The fourth electron miniband of a nonpolar ZnO/MgZnO superlattice with seven layers in 12.7 nm

At zero in-plane momentum, an electron's envelope u(z) has H = −(d/dz) p (d/dz) + V, with p = (38.1/m) meV nm² for a relative mass m. These model layers repeat without end:

layer | material | d (nm) | V (meV) | m
1 | Mg0.3Zn0.7O | 0.8 | 420 | 0.3
2 | ZnO | 2 | 0 | 0.24
3 | Mg0.3Zn0.7O | 1.2 | 420 | 0.3
4 | ZnO | 3.5 | 0 | 0.24
5 | Mg0.3Zn0.7O | 1.2 | 420 | 0.3
6 | ZnO | 3 | 0 | 0.24
7 | Mg0.1Zn0.9O | 1 | 140 | 0.26

Enclose miniband 4 for all Bloch vectors, in meV.

All bounds are rounded outwards (lower ones down, upper ones up). Widths, gaps and percentages come from the printed bounds.

A free (Neumann) cut lets u jump, so it can only lower the levels. A hard (Dirichlet) one forces u = 0, and can only raise them. Neither leaves any dependence on the Bloch vector. Cutting all seven interfaces leaves boxes with levels V + p(jπ/d)², from j = 0 if free and j = 1 if hard. Here p ≈ 127.0, 158.75, 127.0, 158.75, 127.0, 158.75, 146.5 and pπ²/d² ≈ 1958, 391.7, 870.4, 127.9, 870.4, 174.1, 1446. Rounded outwards, the free levels start 0, 0, 0, 127, 140 and the hard ones 128, 175, 392, 512, 697.

Cutting through the middles of layers 1, 3 and 5 leaves three wells.

between layers | lowest free levels ≥ | lowest hard levels ≤
1 and 3 | 100.9, 405.7 | 177.8, 715.5
3 and 5 | 56.9, 221.1, 472.8 | 74.3, 297.7
5 and 1 | 61.6, 221.5 | 75.8, 291.8, 614.4

Sorted, these put miniband 4 in [221.1, 291.8] and miniband 5 above 221.5, which doesn't separate them.

Each level is certified by a count. A layer's solution with end values u and w gives ⟨H − E⟩ = a(u² + w²) − 2buw, where q = √(|E − V|/p), a = pq cot qd and b = pq/sin qd (hyperbolic if E < V). Adding these forms gives an exact Schur complement, a cyclic matrix in which neighbouring interfaces couple by −b (the last by +b if u is antiperiodic). So the levels below E number Σ ⌊qd/π⌋, over layers with E > V, plus that matrix's negative pivots (Wittrick–Williams).

By Floquet theory the bottom of miniband 4 is the fourth antiperiodic level. At E = 234.3, with p and q unrounded in the later columns:

layer | E − V | q | qd | a | b
1 | −185.7 | 1.2092 | 0.967 | 205.4324 | 136.4499
2 | 234.3 | 1.2149 | 2.430 | −223.5388 | 295.2367
3 | −185.7 | 1.2092 | 1.451 | 171.4144 | 76.1510
4 | 234.3 | 1.2149 | 4.252 | 95.6363 | −215.2706
5 | −185.7 | 1.2092 | 1.451 | 171.4144 | 76.1510
6 | 234.3 | 1.2149 | 3.645 | 350.5144 | −400.0693
7 | 94.3 | 0.8022 | 0.802 | 113.6683 | 163.5208

From the interface before layer 1, the diagonal is 319.1007, −18.1064, −52.1244, 267.0507, 267.0507, 521.9288, 464.1827 and the corner entry 163.5208. These rounded entries have pivots 319, −76.5, 1088, 262, 90.0, 457, 0.029, of the same signs as the exact ones, so the count is 2 + 1 = 3 and the bottom is above 234.3.

The top of miniband 4 is the fourth periodic level. At E = 244.5:

layer | E − V | q | qd | a | b
1 | −175.5 | 1.1755 | 0.940 | 203.004 | 137.558
2 | 244.5 | 1.2410 | 2.482 | −254.095 | 321.526
3 | −175.5 | 1.1755 | 1.411 | 168.193 | 77.462
4 | 244.5 | 1.2410 | 4.344 | 76.138 | −211.214
5 | −175.5 | 1.1755 | 1.411 | 168.193 | 77.462
6 | 244.5 | 1.2410 | 3.723 | 299.725 | −358.678
7 | 104.5 | 0.8445 | 0.844 | 109.928 | 165.522

From the interface before layer 1, the diagonal is 312.932, −51.091, −85.902, 244.331, 244.331, 467.918, 409.653 and the corner entry −165.522. These rounded entries have pivots 313, −112, 841, 237, 56.3, 361, −0.22, of the same signs as the exact ones, so the count is 2 + 2 = 4 and the top is below 244.5.

Bisecting on the same count gives the levels for each choice of cut:

cut at | bottom ≥ | top ≤ | excess over the last row's width | time
every interface | 127 | 512 | 3686% | –
every barrier | 221.1 | 291.8 | 595% | 0.6 s
middle of layer 1 only | 226.9 | 245.4 | 82% | 0.1 s on average
middle of layer 2 only | 133 | 268 | 1227% | –
middle of layer 3 only | 227.8 | 246.6 | 85% | –
middle of layer 4 only | 134 | 257 | 1109% | –
middle of layer 5 only | 234.2 | 267.8 | 230% | –
middle of layer 6 only | 133 | 247 | 1021% | –
middle of layer 7 only | 220.5 | 252.7 | 217% | –
no cut | 234.30 | 244.47 | – | 77 ms

The free cut in layer 1 loses about 7.4 at the bottom. Adding γu² just after it and subtracting γu² just before it changes nothing in the uncut crystal, but makes the bound 232.72 at γ = −68, 234.29 at γ = −140 and 220.37 at γ = −270 meV nm. These γ are chosen from the uncut crystal's edge state, as about half, once and twice its p(du/dz)/u ≈ −136 there.

With no cut, the bottom is also at most 234.31 and the top at least 244.46, so the width lies in [10.15, 10.17]. Miniband 3 ends in [132.79, 132.80], so the gap below lies in [101.50, 101.52]. Miniband 5 starts in [267.76, 267.77], so the gap above lies in [23.29, 23.31].